Three electrons on a ring with a barrier

Three electrons (ħ = m = 1) move in the continuum on a ring of circumference 10, with −5 ≤ x ≤ 5, in the potential v(x) = 0.5χ[−0.25, 0.25], where χ is 1 on its interval and 0 elsewhere. They have the softened Coulomb repulsion w(r) = 1/√(r² + 1) along the chord r = (10/π)|sin(πΔx/10)|. E is the lowest doublet without flux. What does a flux Φ of half a quantum do?

Bounds, including those on w and one-electron levels, are rounded outwards (lower ones down, upper ones up). Tabulated gaps come from the printed numbers.

The lowest one-electron levels are:
Φ | orbital | free wavenumber | energy to first order in v | certified at least
0 | 1 | 0 | 0 + 0.025 | 0.017
0 | 2, 3 | ±(1/5)π | 0.197 + 0.025 ± 0.025 | 0.197, 0.244
0 | 4, 5 | ±(2/5)π | 0.790 + 0.025 ± 0.023 | 0.791, 0.838
½ | 1, 2 | ±(1/10)π | 0.049 + 0.025 ± 0.025 | 0.049, 0.089
½ | 3, 4 | ±(3/10)π | 0.444 + 0.025 ± 0.024 | 0.445, 0.492
Dropping w gives E ≥ 2 × 0.017 + 0.197 = 0.231, and w ≥ w(10/π) ≥ 0.299 for each of three pairs raises that to 1.128.

A preliminary trial state gives E ≤ 1.54. Bazley's inequality w ≥ P[P(w + c)⁻¹P]⁻¹P − c holds for any projection P and shift c > 0. If P keeps the orbital products with energy under the cutoff 1.54 + 3c, all others stay at or above 1.54, and a finite matrix gives the bound. Projected singly, the pairs in the orbitals (1,1,2), even or odd under exchange, would trade means for harmonic means:
pair | number | ⟨w⟩ | 1/⟨1/(w + 0.15)⟩ − 0.15
(1,1) even | 1 | 0.512 | 0.452
(1,2) odd | 1.5 | 0.504 − 0.145 ≈ 0.359 | 0.348
(1,2) even | 0.5 | 0.504 + 0.145 ≈ 0.649 | 0.587
First order is about 0.231 + 0.512 + 1.5 × 0.359 + 0.5 × 0.649 ≈ 1.606. The cutoff 1.99 keeps 40 doublets and gives 1.529. The best trial state's main configurations in the first eight orbitals have these uncertified weights.
orbitals | energy | in that matrix's lowest state | in the best trial state
(1,1,2) | 2 × 0.017 + 0.197 = 0.231 | 0.8996 | 0.8957
(2,3,3) | 0.197 + 2 × 0.244 = 0.685 | 0.0505 | 0.0509
(1,2,3) | 0.017 + 0.197 + 0.244 = 0.458 | 0.0191 | 0.0192
(1,2,5) | 0.017 + 0.197 + 0.838 = 1.052 | 0.0131 | 0.0141
(1,3,4) | 0.017 + 0.244 + 0.791 = 1.052 | 0.0130 | 0.0141
(1,1,4) | 2 × 0.017 + 0.791 = 0.825 | 0.0019 | 0.0020
(2,4,4) | 0.197 + 2 × 0.791 = 1.779 | 0.0009 | 0.0010
all others | – | 0.0019 | 0.0030

Rayleigh–Ritz gives upper bounds, and gaps are relative to w's effect, 1.30.
c | cutoff | states | lower | upper | gap | time
0.15 | 1.99 | 40 | 1.5298 | 1.5346 | 0.37% | 0.099 s
0.7 | 3.64 | 107 | 1.53235 | 1.53308 | 0.056% | 0.13 s
2 | 7.54 | 317 | 1.532815 | 1.532863 | 0.0037% | 0.20 s
5 | 16.54 | 1060 | 1.5328456 | 1.5328505 | 0.00038% | 1.3 s
So 1.5328456 ≤ E ≤ 1.5328505. Even without w, the enclosures of the orbital energies would leave a gap of 2.7×10⁻⁶. The trial state has ⟨Σw⟩ ≈ 1.24 and largest natural occupations 1.853, 0.984, 0.130, 0.017.

The same method encloses the other states.
state | bound without w | main orbitals and weight | lower | upper | minus E
lowest quartet at Φ = 0 | 0.458 | (1,2,3), 99% | 1.6140481 | 1.6140546 | [0.0811976, 0.0812090]
lowest doublet at Φ = ½ | 0.187 | (1,1,2), 89% | 1.4905283 | 1.4905338 | [−0.0423222, −0.0423118]
lowest quartet at Φ = ½ | 0.583 | (1,2,3), 99% | 1.7354222 | 1.7354268 | [0.2025717, 0.2025812]
The flux lowers the ground state by between 0.0423118 and 0.0423222. The ground state is a doublet at both fluxes.

Other repulsions give:
w | ground state at Φ = 0 | at Φ = ½ | shift
0.1/√(r² + 1) | doublet [0.36988, 0.36989] | doublet [0.32588, 0.32589] | [−0.04401, −0.04399]
0.25/√(r² + 1) | doublet [0.57129, 0.57131] | doublet [0.52803, 0.52804] | [−0.04328, −0.04325]
0.5/√(r² + 1) | doublet [0.89943, 0.89945] | doublet [0.85691, 0.85693] | [−0.04254, −0.04250]
1.5/√(r² + 1) | doublet [2.14320, 2.14322] | doublet [2.10027, 2.10029] | [−0.04295, −0.04291]